(A + E)⊗e pseudo-Jahn–Teller model: bounds on ⟨N⟩

A level |s⟩ (σz = −1) and two degenerate levels |i⟩ (σz = +1) are mixed by two degenerate vibrations aᵢ. Their number of quanta, N = Σaᵢ†aᵢ, has no cut-off, and in units of one quantum
H = N + σz + 0.2Σᵢ(|s⟩⟨i| + |i⟩⟨s|)(aᵢ + aᵢ†).
Enclose ⟨N⟩ in the lowest of the states that H connects to |s⟩ with no quanta.

Bounds are rounded outwards (lower ones down, upper ones up), and pivots are rounded down. Widths come from the printed numbers.

Rotations and reflections leave one state for each N: (Σaᵢ†²)ʲ on the starting state for N = 2j, and Σaᵢ†|i⟩⟨s| on that for N = 2j+1. Raising an |s⟩ state gives Σaᵢaᵢ† = N + 2 as the squared norm, and lowering it gives N. In this chain d(n) = ⟨n|H|n⟩ and β(n) = ⟨n−1|H|n⟩², counting sites from 0.
d(2j) = 2j − 1, β(2j) = 0.04(2j).
d(2j+1) = (2j+1) + 1 = 2j + 2, β(2j+1) = 0.04(2j+2).
Thus d = −1, 2, 1, 4, 3, 6, 5, 8, … and β = 0, 0.08, 0.08, 0.16, 0.16, 0.24, 0.24, 0.32, ….

The lowest state is a trial state for H + εN, whose lowest level therefore obeys E(ε) ≤ E(0) + ε⟨N⟩. So E(0) is needed from above, and E(±ε) from below. The state ψ = (50, −5, 1) has Σψ² = 2526 and Σdψ² = −2500 + 50 + 1 = −2449, and the links subtract 2(250√0.08 + 5√0.08) ≥ 144.24, so ⟨H⟩ ≤ (−2449 − 144.24)/2526 ≤ −1.0266. Its own value of N, (25 + 2)/2526 ≈ 0.0107, is no bound.

For ε = 0.05, d(2j) = 2.1j − 1 and d(2j+1) = 2.1j + 2.05. For any weight q > 0, a link can lower the energy by at most qψ(n)² + (β/q)ψ(n−1)², by a completed square. So H ≥ diag R, with R(n) = d(n) − q(n) − β(n+1)/q(n+1) and q(0) = 0. The weights q(2j) = 0.8(2j) and q(2j+1) = 0.8(2j+2) give
R(2j) = 2.1j − 1 − 0.8(2j) − 0.05 = 0.5j − 1.05,
R(2j+1) = 2.1j + 2.05 − 0.8(2j+2) − 0.05 = 0.5j + 0.4.
Beyond site 3, R(n) ≥ R(4) = −0.05 ≥ x = −1.0265, so there the pivots of H − x, eliminated inwards by p(n) = d(n) − x − β(n+1)/p(n+1), are at least q(n). From q(4) = 3.2, rounding down:
p(3): 5.1765 − 0.16/3.2 → 5.1265
p(2): 2.1265 − 0.16/5.1265 → 2.0952
p(1): 3.0765 − 0.08/2.0952 → 3.0383
p(0): 0.0265 − 0.08/3.0383 → 0.0001
All are positive, so E(0.05) ≥ −1.0265.

For ε = −0.05, d(2j) = 1.9j − 1 and d(2j+1) = 1.9j + 1.95. The same q gives R(2j) = 0.3j − 1.05 and R(2j+1) = 0.3j + 0.3. Beyond site 3, R(n) ≥ R(4) = −0.45 ≥ x = −1.0274, and from q(4) = 3.2:
p(3): 4.8774 − 0.16/3.2 → 4.8274
p(2): 1.9274 − 0.16/4.8274 → 1.8942
p(1): 2.9774 − 0.08/1.8942 → 2.9351
p(0): 0.0274 − 0.08/2.9351 → 0.0001
So E(−0.05) ≥ −1.0274.

Hence ⟨N⟩ ≥ (−1.0265 + 1.0266)/0.05 = 0.002 and ⟨N⟩ ≤ (−1.0266 + 1.0274)/0.05 = 0.016. With more digits in the energies, and ⟨N⟩ ≈ 0.00925 as the scale:
last site kept | ε | lower | upper | width/⟨N⟩
1 | ±0.1 | 0.0042 | 0.0137 | 1.0
1 | ±0.01 | −0.036 | 0.053 | 9.6
1 | ±0.001 | −0.44 | 0.45 | 96
3 | ±0.1 | 0.00891 | 0.00962 | 0.077
3 | ±0.01 | 0.009207 | 0.009290 | 0.0090
3 | ±0.001 | 0.00918 | 0.00931 | 0.014
5 | ±0.1 | 0.00891 | 0.00962 | 0.077
5 | ±0.01 | 0.009212 | 0.009284 | 0.0078
5 | ±0.001 | 0.0092443 | 0.0092515 | 7.8e-4

The curvature −E″(0) ≈ 0.0071 adds about 0.0071|ε| to the width at small ε, while errors in the energies are divided by |ε|. From the row with last site 5 and ε = ±0.001, 0.0092443 ≤ ⟨N⟩ ≤ 0.0092515.